Temple and Schur bounds for Cr₃Cu as a centred triangle

Site 1 is Cu²⁺ (s = 1/2); sites 2, 3, 4 are Cr³⁺ (s = 3/2). H = Σ J Sᵢ·Sⱼ over 6 bonds (model values, cm⁻¹):
J = 16 on 2–3, 2–4
J = 14 on 3–4
J = 11 on 1–2
J = 10 on 1–3, 1–4
Bound E(S), the lowest energy of total spin S, and find the ground state's spin.

Bounds are rounded outwards (lower ones down, upper ones up), and the terms of Schur's sum are rounded up. Errors and differences come from the printed numbers.

With S(…) summing spins, H is H₀ = 14 S₃·S₄ + 16 S₂·S(3,4) + 10 S₁·S(2,3,4) plus V = S₁·S₂. If S(3,4) and S(2,3,4) have spins a and b, H₀ has Kambe's levels ε = −a(a+1) + 3 b(b+1) + 5 S(S+1) − 86.25. Also S₁·S₂ ≥ −(1/2)×(3/2 + 1) = −1.25.

By Weyl, a sector's nth level is at least its nth ε − 1.25; ρ is this bound for n = 2. Its first Kambe state has ⟨H⟩ = η ≥ E, where each bond of V adds J × projection factors × the dot product of the groups it joins. V's squared elements w to other states follow from 6j symbols, and only nonzero ones are listed. Temple gives E ≥ η − Σw/(ρ − η) if η < ρ. The Schur complement gives E ≥ L if L < ρ and Σ w/(ε − 1.25 − L) ≤ η − L.

S = 1, 6 multiplets: (a, b) = (2, 1/2) at ε = −80, (3, 3/2) at −77, (1, 1/2) at −76, (2, 3/2) at −71, …
  η = −80 + 1×(−1)×(1/4) = −80.25, and ρ = −78.25.
  To (2, 3/2) at −71: w = 1
  Temple: E ≥ −80.25 − 1/2 ≥ −80.750.
  Schur: L = −80.374 works, as 1/8.124 ≤ 0.1231 ≤ 0.124.

S = 0, 2 multiplets: (a, b) = (2, 1/2) at ε = −90, (1, 1/2) at −86.
  η = −90 + 1×(−1)×(−3/4) = −89.25, and ρ = −87.25.
  Every w vanishes, so E = η.

Diagonalization certifies −80.359773 ≤ E(1) ≤ −80.359772. Errors from that upper end, relative to η − E ≈ −80.25 + 80.359772 = 0.109772, with Schur and Ritz keeping the lowest Kambe states exactly:
  Weyl: ≥ −81.25 (811%)
  Temple: ≥ −80.750 (355%)
  1 to 3 states: ≥ −80.374 (13%), ≤ −80.25 (100%)
  5 states: ≥ −80.359773 (<0.01%), ≤ −80.359772 (<0.01%)

For other spins Weyl gives E(2) ≥ −58.25 from (3, 3/2), E(3) ≥ −13.25 from (3, 5/2), E(4) ≥ 47.75 from (3, 7/2), and no less for the rest. So S = 0 is lowest, by between −80.359773 + 89.25 = 8.890227 and −80.359772 + 89.25 = 8.890228 cm⁻¹.